Enclosing the natural occupation numbers of nitryl fluoride

Nitryl fluoride, O₂NF, is planar (yz), with N–F in that order along the twofold axis z. It has N–O = 1.18 Å, N–F = 1.46 Å and ∠ONF = 112°. Ĥ is the Coulomb Hamiltonian of 24 electrons (8 more are frozen) in 14 orbitals: 4a₁² 5a₁² 2b₂² 6a₁² 7a₁² 1b₁² 3b₂² 4b₂² 2b₁² 8a₁² 5b₂² 1a₂² of Hartree–Fock (RHF) in cc-pVDZ, and the lowest 2 of the 4 virtual combinations closest to the STO-3G space. Its rounded integrals define a finite-basis problem, not the continuum one. Energies are in mEh, with totals counted from E(RHF) = −303.430 Eh. The Fock levels are 4a₁ −1760 (39% on N), 5a₁ −1607 (65% on F), 2b₂ −1531 (64% on O), 6a₁ −972 (51% on O), 7a₁ −859 (58% on O), 1b₁ −837 (49% on N), 3b₂ −820 (76% on O), 4b₂ −709 (84% on F), 2b₁ −682 (81% on F), 8a₁ −581 (66% on O), 5b₂ −567 (93% on O), 1a₂ −534 (100% on O), 3b₁ 101 (51% on O) and 9a₁ 209 (47% on N). Percentages are uncertified weights of orbitals on sets of like atoms and, below, of vectors in excitations i → a of the RHF determinant (only the largest are listed).

ψ is the lowest of 861 ¹A₁ states (in C₂v), and n₁ ≥ … ≥ n₁₄ are the eigenvalues of its spin-summed one-electron density matrix. Given sharp floors L under its energy and β under the next level, bound them from the energies E and occupations of trial states φ: Ritz vectors in the Hartree–Fock determinant's Krylov spaces. Bounds are rounded outwards. Widths are taken from the printed bounds; other table entries, intermediate steps and diagnostics use unrounded values.

As an exception, sums of occupations come from their rounded bounds. The margin (±) from Weyl's inequality is rounded up.

The second ¹A₁ level (58% 2b₁ → 3b₁), rounded down, is β = 228. A verified Cholesky factorization of Ĥ − β plus a rank-one term proves that only ψ lies below it (this step needs the whole matrix, and is not timed below). A converged Temple bound gives L ≈ −112.112. By Eckart, the angle between φ and ψ has sin²θ ≤ (E − L)/(β − L). Half of any orbital's occupation is a probability, sin²α, and no measurement separates two states by more than their angle, so α moves by at most θ. By min–max this holds for each n_k.

Krylov 4 lies 2.2803 above L, so θ ≤ arcsin √(2.2803/340.112) ≈ 0.08198. Its n₁₃ = 0.0921 has α = 0.2163, so ψ's lies between 2 sin²(0.2163 − θ) and 2 sin²(0.2163 + θ), in [0.035, 0.173]. Its n₁₂ = 1.9442 has α = 1.4030, so ψ's lies between 2 sin²(1.4030 − θ) and 2 sin²(1.4030 + θ), in [1.877, 1.986]. Weyl's inequality with the trace distance gives only n₁₃ = 0.0921 ± 0.164, which does not even prove it positive. The last column divides by the uncertified true n₁₃ = 0.105.
φ | dimension | ms to find φ | E − L | θ ≤ | true θ (uncertified) | n₁₂ of φ | of ψ | n₁₃ of φ | of ψ | width/n₁₃
RHF | 1 | <0.1 | 112 | 0.612 | 0.31 | 2 | [1.340, 2] | 0 | [0, 0.660] | 6.3
Krylov 2 | 2 | 2 | 22.8 | 0.263 | 0.15 | 1.9666 | [1.708, 2] | 0.0532 | [0, 0.342] | 3.3
Krylov 4 | 4 | 5 | 2.28 | 0.0820 | 0.053 | 1.9442 | [1.877, 1.986] | 0.0921 | [0.035, 0.173] | 1.3
Krylov 6 | 6 | 7 | 0.278 | 0.0286 | 0.019 | 1.9318 | [1.909, 1.952] | 0.1032 | [0.079, 0.130] | 0.49
Krylov 8 | 8 | 9 | 0.0426 | 0.0112 | 0.0079 | 1.9292 | [1.920, 1.938] | 0.1046 | [0.094, 0.115] | 0.20
Krylov 12 | 12 | 13 | 0.00112 | 0.00182 | 0.0015 | 1.9289 | [1.9275, 1.9303] | 0.1051 | [0.1034, 0.1067] | 0.031

With Krylov 12's θ ≤ 0.00182, the largest occupations are:
occupation | φ's natural orbital | in φ | α | in ψ
n₁ | 74% 2b₂ | 1.9999 | 1.5646 | [1.999870, 1.999962]
n₂ | 73% 4a₁ | 1.9998 | 1.5613 | [1.99974, 1.99989]
n₃ | 94% 4b₂ | 1.9997 | 1.5588 | [1.99961, 1.99980]
n₄ | 77% 5a₁ | 1.9996 | 1.5566 | [1.99948, 1.99970]
n₅ | 66% 3b₂ | 1.9996 | 1.5561 | [1.99945, 1.99967]
n₆ | 71% 7a₁ | 1.9988 | 1.5458 | [1.99856, 1.99893]
n₇ | 73% 2b₁ | 1.9935 | 1.5140 | [1.99313, 1.99396]
n₈ | 75% 5b₂ | 1.9863 | 1.4878 | [1.9856, 1.9869]
n₉ | 48% 6a₁ | 1.9858 | 1.4864 | [1.9851, 1.9864]
n₁₀ | 73% 1b₁ | 1.9742 | 1.4570 | [1.9733, 1.9751]
n₁₁ | 63% 8a₁ | 1.9458 | 1.4054 | [1.9446, 1.9470]

The weak occupations, from n₁₃ on and including those not shown, add up to [0.1850, 0.1912], while 24 less the others gives [0.182, 0.195]. Between 0.02 and 1.98, a common rule for choosing active orbitals, lie n₁₀ to n₁₄, and provably no others. Lowering L by 0.1 would widen n₁₃ to [0.090, 0.121], by 1 to [0.062, 0.159] and by 10 to [0.007, 0.305].

Varying N–F, with new orbitals, Krylov 12 gives:
N–F | E − L | β − L | θ ≤ | n₁₂ of φ | of ψ | n₁₃ of φ | of ψ
1.30 Å | 0.000493 | 402 | 0.00111 | 1.9358 (1a₂) | [1.9350, 1.9366] | 0.0941 (3b₁) | [0.0931, 0.0951]
1.46 Å | 0.00112 | 340 | 0.00182 | 1.9289 (1a₂) | [1.9275, 1.9303] | 0.1051 (3b₁) | [0.1034, 0.1067]
1.70 Å | 0.00335 | 260 | 0.00360 | 1.8918 (8a₁) | [1.8885, 1.8951] | 0.1545 (9a₁) | [0.1506, 0.1584]
2.00 Å | 0.0102 | 190 | 0.00734 | 1.8060 (8a₁) | [1.797, 1.815] | 0.2527 (9a₁) | [0.243, 0.263]
2.30 Å | 0.0358 | 153 | 0.0153 | 1.6907 (8a₁) | [1.668, 1.713] | 0.3702 (9a₁) | [0.346, 0.395]

So n₁₃ rises at each step from 1.30 Å to 2.30 Å.